The ground-state spin of Fe₈Mn₅ as a 13-site fragment of the face-centred cubic lattice

Sites 1, 2, 7, 8, 9, 10, 12, 13 are Fe³⁺ (s = 5/2); sites 3, 4, 5, 6, 11 are Mn³⁺ (s = 2). H = Σ J Sᵢ·Sⱼ over 18 bonds (model values, cm⁻¹):
J = 50 on 7–9, 7–12, 8–10, 8–13
J = 10 on 1–3, 1–4, 2–5, 2–6, 3–7, 4–8, 5–7, 6–8, 7–11, 8–11, 9–11, 10–11, 11–12, 11–13
Without diagonalizing, which total spin from 0 to 30 has the least energy E(S)? M is the total Sᶻ.

Bounds are rounded outwards (lower ones down, upper ones up). Differences and the percentage come from the printed bounds.

Lieb–Mattis fails on the loop 7–9–11–7, with its 3 antiferromagnetic bonds. A best collinear state turns 3, 4, 5, 6, 9, 10, 12, 13 down and frustrates 7–11, 8–11, for an energy −1950 + 2×100 = −1750 and |M| = 6. A matrix-product state certifies E(6) ≤ −2015.5. Any sector with a lower bound above that is out.

Split H − 45M into solvable pieces, whose minima add up to a lower bound. S(A) sums the spins on the sites A, and a ⊗ b → c gives the sizes of two spins and of their sum. M′ is a piece's own M:
  10 S₁·S(3,4) − 45M′ is least at 5/2 ⊗ 4 → 7/2: 10×(−13/2) − 45×(7/2) = −445/2; likewise S₂·S(5,6)
  (400/19) S₇·S(9,12) − (1015/38)M′ is least at 5/2 ⊗ 5 → 5/2: (400/19)×(−15) − (1015/38)×(5/2) = −29075/76; likewise S₈·S(10,13)
  10 S₇·S(3,9,12) is least at 5/2 ⊗ 7 → 9/2: 10×(−20) = −200; likewise S₇·S(5,9,12), S₈·S(4,10,13) and S₈·S(6,10,13)
  (20/19) S₁₁·S(9,12) − (80/19)M′ is least at 2 ⊗ 5 → 3: (20/19)×(−12) − (80/19)×3 = −480/19; likewise S₁₁·S(10,13)
  (5/2) S(7,9,11)² − (80/19)M′ is least at spin 0: (5/2)×0 − (80/19)×0 = 0; likewise S(7,11,12)², S(8,10,11)² and S(8,11,13)²
  (75/19) S(7,11)·S(9,12) − (375/38)M′ is least at 9/2 ⊗ 5 → 3/2: (75/19)×(−51/2) − (375/38)×(3/2) = −8775/76; likewise S(8,11)·S(10,13)
Bonds in several pieces get their full J: 400/19 + 2×10 + 5 + 75/19 = 50 on 7–9; 2×5 = 10 on 7–11; 5 + 75/19 + 20/19 = 10 on 9–11 (and bonds equivalent by symmetry). The pieces' fields total 45 on 1…6; 1015/38 + 375/38 + 2×80/19 = 45 on 7, 8, 9, 10, 12, 13; 2×375/38 + 6×80/19 = 45 on 11. Subtract the squares' s(s+1) terms, 235. The sum is −2×445/2 − 2×29075/76 − 4×200 − 2×480/19 − 2×8775/76 − 235 = −48005/19, so at M = S, E(S) ≥ −48005/19 + 45S. That reaches −2015.5 at S ≈ 11.36, and excludes S ≥ 12.

A moment bound minimizes ⟨H⟩ requiring only ⟨O†O⟩ ≥ 0 for spin polynomials O of a given degree (at degree 3, scalars and vectors on connected sites), and that S² acts as S(S+1) in the moments used. Optimality adds two facts about a sector's lowest state: ⟨[H, Sᵢ·Sⱼ×Sₖ]⟩ = 0, and ⟨[O, [H, O]]⟩ ≥ 0 for O = Σ c Sᵢ·Sⱼ. Certified bounds on E(S) (costs are for S = 6), with a dash where one wasn't run:
S | multiplets | degree 1 (21 moments, <0.1 s) ≥ | degree 2 (528, 0.5 s) ≥ | + optimality (528, 0.9 s) ≥ | + degree 3 (1683, 4 s) ≥ | trial ≤
0 | 5,068,986 | −2272.0 | −1887.7 | – | – | –
1 | 1.5×10⁷ | −2311.1 | −1907.7 | – | – | –
2 | 2.3×10⁷ | −2339.6 | −1928.9 | – | – | –
3 | 3.0×10⁷ | −2367.6 | −1950.7 | – | – | –
4 | 3.5×10⁷ | −2395.4 | −1973.0 | – | – | –
5 | 3.7×10⁷ | −2423.1 | −1995.3 | −1995.0 | −1992.6 | −1991.5
6 | 3.7×10⁷ | −2450.7 | −2017.2 | −2017.0 | −2015.7 | −2015.5
7 | 3.5×10⁷ | −2471.5 | −1995.7 | −1995.4 | −1992.9 | −1991.6
8 | 3.1×10⁷ | −2446.0 | −1969.3 | – | – | –
9 | 2.7×10⁷ | −2417.2 | −1939.0 | – | – | –
10 | 2.3×10⁷ | −2384.8 | −1905.0 | – | – | –
11 | 1.8×10⁷ | −2349.0 | −1867.2 | – | – | –
The spins not listed are already excluded.

Degree 1 removes none; degree 2 removes S = 0 to 5 and 7 to 11. E(6) is enclosed to 0.2 cm⁻¹ (0.0099% of 2015.5). So the ground state has S = 6, as the collinear state suggests. The lowest level of another spin lies between −1992.9 + 2015.5 = 22.6 and −1991.6 + 2015.7 = 24.1 cm⁻¹ higher.

Uncertified mean ⟨Sᶻᵢ⟩ at M = S = 6 in the last relaxation (trial state in brackets): −2.00 (−2.01) on {1,2}, 1.75 (1.75) on {3,4,5,6}, −1.88 (−1.88) on {7,8}, 2.10 (2.10) on {9,10,12,13}, −1.66 (−1.66) on {11}. Over all sites they add up to M, apart from rounding.